Keeping one direction of a positive remainder for a linear rotor in an axial field

(a) A linear rotor has H = L² + V with V = 6 cos²θ − 2 cos⁴θ, in units of its rotational constant. E₀ is its lowest energy. Compare V with a solvable potential, then improve that bound by the Cauchy–Schwarz inequality.
(b) As in (a), with V = 6 cos²θ − 4 cos⁴θ.
(c) As in (a), with V = 6 cos²θ − 6 cos⁴θ.

Bounds are rounded outwards (lower ones down, upper ones up). Percentages come from the rounded numbers as printed.

(a) The ground state has no node, so work among functions of θ alone. Here ∇²ψ = ψ″ + ψ′ cot θ, with weight sin θ. With c = cos θ ∈ [−1, 1], V = 6c² − 2c⁴.

Without V, H₀ has the levels n(n + 1), with φ = 1 at energy e₀ = 0 and a gap Δ = 2 above it. The remainder P = V is nonnegative,
  V = 6c² − 2c⁴ = c²(6 − 2c²) ≥ 0
and dropping it gives E₀ ≥ 0.

Keep instead P ≥ |Pφ⟩⟨Pφ|/⟨P⟩ and H₀ ≥ e₀ + Δ(1 − |φ⟩⟨φ|). Their sum exceeds e₀ by at least the lower eigenvalue δ of a 2 × 2 matrix on the span of φ and Pφ, with trace Δ + ⟨P²⟩/⟨P⟩ and determinant Δ⟨P⟩. Averaging over the normalized measure, ⟨cⁿ⁺²⟩/⟨cⁿ⟩ = (n + 1)/(n + 3) and odd moments vanish, so ⟨c²⟩ = 1/3, ⟨c⁴⟩ = 1/5, ⟨c⁶⟩ = 1/7 and ⟨c⁸⟩ = 1/9. Then
  ⟨P⟩ = ⟨−2c⁴ + 6c²⟩ = −2/5 + 2 = 8/5
  ⟨P²⟩ = ⟨4c⁸ − 24c⁶ + 36c⁴⟩ = 4/9 − 24/7 + 36/5 = 1328/315
  trace = 2 + (1328/315)/(8/5) = 292/63 and determinant = 16/5
so E₀ ≥ δ = 146/63 − √((146/63)² − 16/5) > 0.84. From above, φ itself gives E₀ ≤ 8/5 = 1.6.

Take ψ = 1 − c² + c⁴/2, so that ψ′ = (2c − 2c³) sin θ. With ⟨c¹⁰⟩ = 1/11 and ⟨c¹²⟩ = 1/13 as well,
  norm = ⟨c⁸/4 − c⁶ + 2c⁴ − 2c² + 1⟩ = 1/36 − 1/7 + 2/5 − 2/3 + 1 = 779/1260
  kinetic = ⟨−4c⁸ + 12c⁶ − 12c⁴ + 4c²⟩ = −4/9 + 12/7 − 12/5 + 4/3 = 64/315
  potential = ⟨−c¹²/2 + 7c¹⁰/2 − 10c⁸ + 16c⁶ − 14c⁴ + 6c²⟩ = −1/26 + 7/22 − 10/9 + 16/7 − 14/5 + 2 = 29474/45045
and E₀ ≤ (64/315 + 29474/45045)/(779/1260) < 1.39.

So 0.84 ≤ E₀ ≤ 1.39, a gap of 40% of the zero-point energy. Numerically (uncertified) E₀ ≈ 1.359. On the same scale the lower bounds 0.00 and 0.84 miss it by 100% and 38%, and the upper bounds 1.60 and 1.39 by 18% and 2.3%. The projection recovers 62% of what dropping P lost.

(b) With c = cos θ ∈ [−1, 1], V = 6c² − 4c⁴.

Without V, H₀ has the levels n(n + 1), with φ = 1 at energy e₀ = 0 and a gap Δ = 2 above it. The remainder P = V is nonnegative,
  V = 6c² − 4c⁴ = c²(6 − 4c²) ≥ 0
and dropping it gives E₀ ≥ 0.

Averaging over the normalized measure, ⟨cⁿ⁺²⟩/⟨cⁿ⟩ = (n + 1)/(n + 3) and odd moments vanish, so ⟨c²⟩ = 1/3, ⟨c⁴⟩ = 1/5, ⟨c⁶⟩ = 1/7 and ⟨c⁸⟩ = 1/9. Then
  ⟨P⟩ = ⟨−4c⁴ + 6c²⟩ = −4/5 + 2 = 6/5
  ⟨P²⟩ = ⟨16c⁸ − 48c⁶ + 36c⁴⟩ = 16/9 − 48/7 + 36/5 = 668/315
  trace = 2 + (668/315)/(6/5) = 712/189 and determinant = 12/5
so E₀ ≥ δ = 356/189 − √((356/189)² − 12/5) > 0.8121. From above, φ itself gives E₀ ≤ 6/5 = 1.2.

Take ψ = 1 − c²/2 + c⁴/4, so that ψ′ = (c − c³) sin θ. With ⟨c¹⁰⟩ = 1/11 and ⟨c¹²⟩ = 1/13 as well,
  norm = ⟨c⁸/16 − c⁶/4 + 3c⁴/4 − c² + 1⟩ = 1/144 − 1/28 + 3/20 − 1/3 + 1 = 3971/5040
  kinetic = ⟨−c⁸ + 3c⁶ − 3c⁴ + c²⟩ = −1/9 + 3/7 − 3/5 + 1/3 = 16/315
  potential = ⟨−c¹²/4 + 11c¹⁰/8 − 9c⁸/2 + 17c⁶/2 − 10c⁴ + 6c²⟩ = −1/52 + 1/8 − 1/2 + 17/14 − 2 + 2 = 597/728
and E₀ ≤ (16/315 + 597/728)/(3971/5040) = 57058/51623 < 1.1053.

So 0.8121 ≤ E₀ ≤ 1.1053, a gap of 27% of the zero-point energy. Numerically (uncertified) E₀ ≈ 1.10061. On the same scale the lower bounds 0.0000 and 0.8121 miss it by 100% and 26%, and the upper bounds 1.2000 and 1.1053 by 9.0% and 0.43%. The projection recovers 74% of what dropping P lost.

(c) With c = cos θ ∈ [−1, 1], V = 6c² − 6c⁴.

Without V, H₀ has the levels n(n + 1), with φ = 1 at energy e₀ = 0 and a gap Δ = 2 above it. The remainder P = V is nonnegative,
  V = 6c² − 6c⁴ = 6c²(1 − c²) ≥ 0
and dropping it gives E₀ ≥ 0.

Averaging over the normalized measure, ⟨cⁿ⁺²⟩/⟨cⁿ⟩ = (n + 1)/(n + 3) and odd moments vanish, so ⟨c²⟩ = 1/3, ⟨c⁴⟩ = 1/5, ⟨c⁶⟩ = 1/7 and ⟨c⁸⟩ = 1/9. Then
  ⟨P⟩ = ⟨−6c⁴ + 6c²⟩ = −6/5 + 2 = 4/5
  ⟨P²⟩ = ⟨36c⁸ − 72c⁶ + 36c⁴⟩ = 4 − 72/7 + 36/5 = 32/35
  trace = 2 + (32/35)/(4/5) = 22/7 and determinant = 8/5
so E₀ ≥ δ = 11/7 − √((11/7)² − 8/5) = 11/7 − √1065/35 > 0.6390. From above, φ itself gives E₀ ≤ 4/5 = 0.8.

Take ψ = 1 − c²/3 + c⁴/4, so that ψ′ = (2c/3 − c³) sin θ. With ⟨c¹⁰⟩ = 1/11 and ⟨c¹²⟩ = 1/13 as well,
  norm = ⟨c⁸/16 − c⁶/6 + 11c⁴/18 − 2c²/3 + 1⟩ = 1/144 − 1/42 + 11/90 − 2/9 + 1 = 4451/5040
  kinetic = ⟨−c⁸ + 7c⁶/3 − 16c⁴/9 + 4c²/9⟩ = −1/9 + 1/3 − 16/45 + 4/27 = 2/135
  potential = ⟨−3c¹²/8 + 11c¹⁰/8 − 14c⁸/3 + 23c⁶/3 − 10c⁴ + 6c²⟩ = −3/104 + 1/8 − 14/27 + 23/21 − 2 + 2 = 6613/9828
and E₀ ≤ (2/135 + 6613/9828)/(4451/5040) < 0.7787.

So 0.6390 ≤ E₀ ≤ 0.7787, a gap of 18% of the zero-point energy. Numerically (uncertified) E₀ ≈ 0.77834. On the same scale the lower bounds 0.0000 and 0.6390 miss it by 100% and 18%, and the upper bounds 0.8000 and 0.7787 by 2.8% and 0.046%. The projection recovers 82% of what dropping P lost.